Lower bounds from spin-reflection positivity for a sawtooth ring of 8 triangles in the attractive Hubbard model

The 16 sites have one orbital each, and the 24 bonds are 1–2–…–8, 1–8, 1–9, 1–10, 2–9, 2–11, 3–11, 3–12, 4–12, 4–13, 5–13, 5–14, 6–14, 6–15, 7–15, 7–16, 8–10 and 8–16. The Hamiltonian is H = −t Σ hᵢⱼ + U Σ nᵢ↑nᵢ↓, where hᵢⱼ = Σσ (c†ᵢσ cⱼσ + h.c.) hops along a bond. Here t = 1 and U = −1, so energies are in units of t.

E(N) is the lowest energy of this finite lattice model with N electrons. We certify E(4) and its even neighbours.

Bounds are rounded outwards (lower ones down, upper ones up), unless marked ≈. Differences and percentages come from the printed numbers, and errors marked < are rounded up.

Every multiplet of 4 electrons has a state with two of each spin. Its amplitudes form a 120×120 matrix W, indexed by the up and down occupations a and b. H acts as L(W) = TW + WT + D∘W, where T is the one-body operator for two spinless fermions, ∘ multiplies entries and D(a, b) = −a·b. So D is minus a Gram matrix.

Replacing a Hermitian W by |W| can't raise that term and changes no other, so some lowest state has W₀ ⪰ 0 (Lieb). If W ≻ 0 and L(W) ⪰ eW, then E(4) tr(W₀W) = tr(W₀L(W)) ≥ e tr(W₀W). This matrix form of Barta's bound needs only 120×120 factorizations for 14,400 amplitudes. The one-electron levels are −3.236, −2.686 (twice), −1.414 (twice), −0.335 (twice), 0, 1.236, 1.271 (twice), 1.414 (twice), 1.749 (twice) and 2. W = 1 has L(W) = 2T − 2, so the lowest two give e ≈ 2×(−5.922) − 2 = −13.844. The best determinant found gives −12.17569 and a converged Lanczos vector −12.26555. Errors below are measured from the latter, as shares of the correlation energy between the two, 0.08986.

The matrix exp(−βT) is a number-projected BCS state, and multiplying its entries by exp(−gD), a Gutzwiller factor, keeps it positive. With tr W² = 1 and δ = 10⁻⁷ added to the diagonal, the largest e and the Rayleigh quotient bracket E(4) (a dash is below −100):

β | g = 0 | g = 0.05 | g = 0.1 | g = 0.2 | g = 0.3
0.3 | [−12.82, −8.3] | [−12.84, −8.1] | [−12.87, −7.9] | [−12.92, −7.4] | [−12.97, −7.0]
0.5 | [−12.56, −10.5] | [−12.58, −10.3] | [−12.61, −10.2] | [−12.65, −9.8] | [−12.70, −9.4]
0.7 | [−12.45, −11.41] | [−12.46, −11.35] | [−12.48, −11.26] | [−12.52, −11.0] | [−12.56, −10.7]
1.5 | [–, −12.14] | [−32, −12.16] | [−14.2, −12.16] | [−12.346, −12.12] | [−12.39, −12.02]
3 | [–, −12.215] | [−40, −12.239] | [−21.6, −12.253] | [−15.9, −12.244] | [−14.1, −12.182]
10 | [–, −12.204] | [−59, −12.229] | [−37, −12.245] | [−25, −12.243] | [−20.3, −12.191]

The best lower bound here, at β = 1.5 and g = 0.2, errs by 90%, and the best upper bound, at β = 3 and g = 0.1, by 14%. The latter state's own lower bound is worse than that of W = 1. Lanczos vectors grown from W = 1 needn't be positive, so δ is tuned for their lower bounds.

steps | least eigenvalue of W | δ | E(4) ≥ | error | E(4) ≤ | error
4 | −0.03 | 0.1 | −12.63 | 406% | −11.296 | >1000%
8 | −0.005 | 0.03 | −12.38 | 127% | −12.232 | 37%
12 | −8×10⁻⁴ | 0.03 | −12.337 | 80% | −12.26503 | 0.58%
16 | 2×10⁻⁵ | 3×10⁻⁴ | −12.2672 | 1.8% | −12.26555 | <0.02%

After 40 Lanczos steps, W's eigenvalues begin 0.701, 0.701, 0.089, 0.041 and 0.041. With δ = 10⁻⁷ it proves −12.26556 ≤ E(4) ≤ −12.26555, in 0.03 s. Other sectors go the same way.

N | size of W | free electrons | E(N) ≥ | E(N) ≤ | E(N) − E(N − 2)
2 | 16 | −6.472 | −6.5691 | −6.5690 | –
4 | 120 | −11.844 | −12.2656 | −12.2655 | [−5.6966, −5.6964]
6 | 560 | −17.216 | −17.9361 | −17.9360 | [−5.6706, −5.6704]

So at N = 4 the next pair costs 0.0258 to 0.0262 more than the last, against 0.000 for free electrons.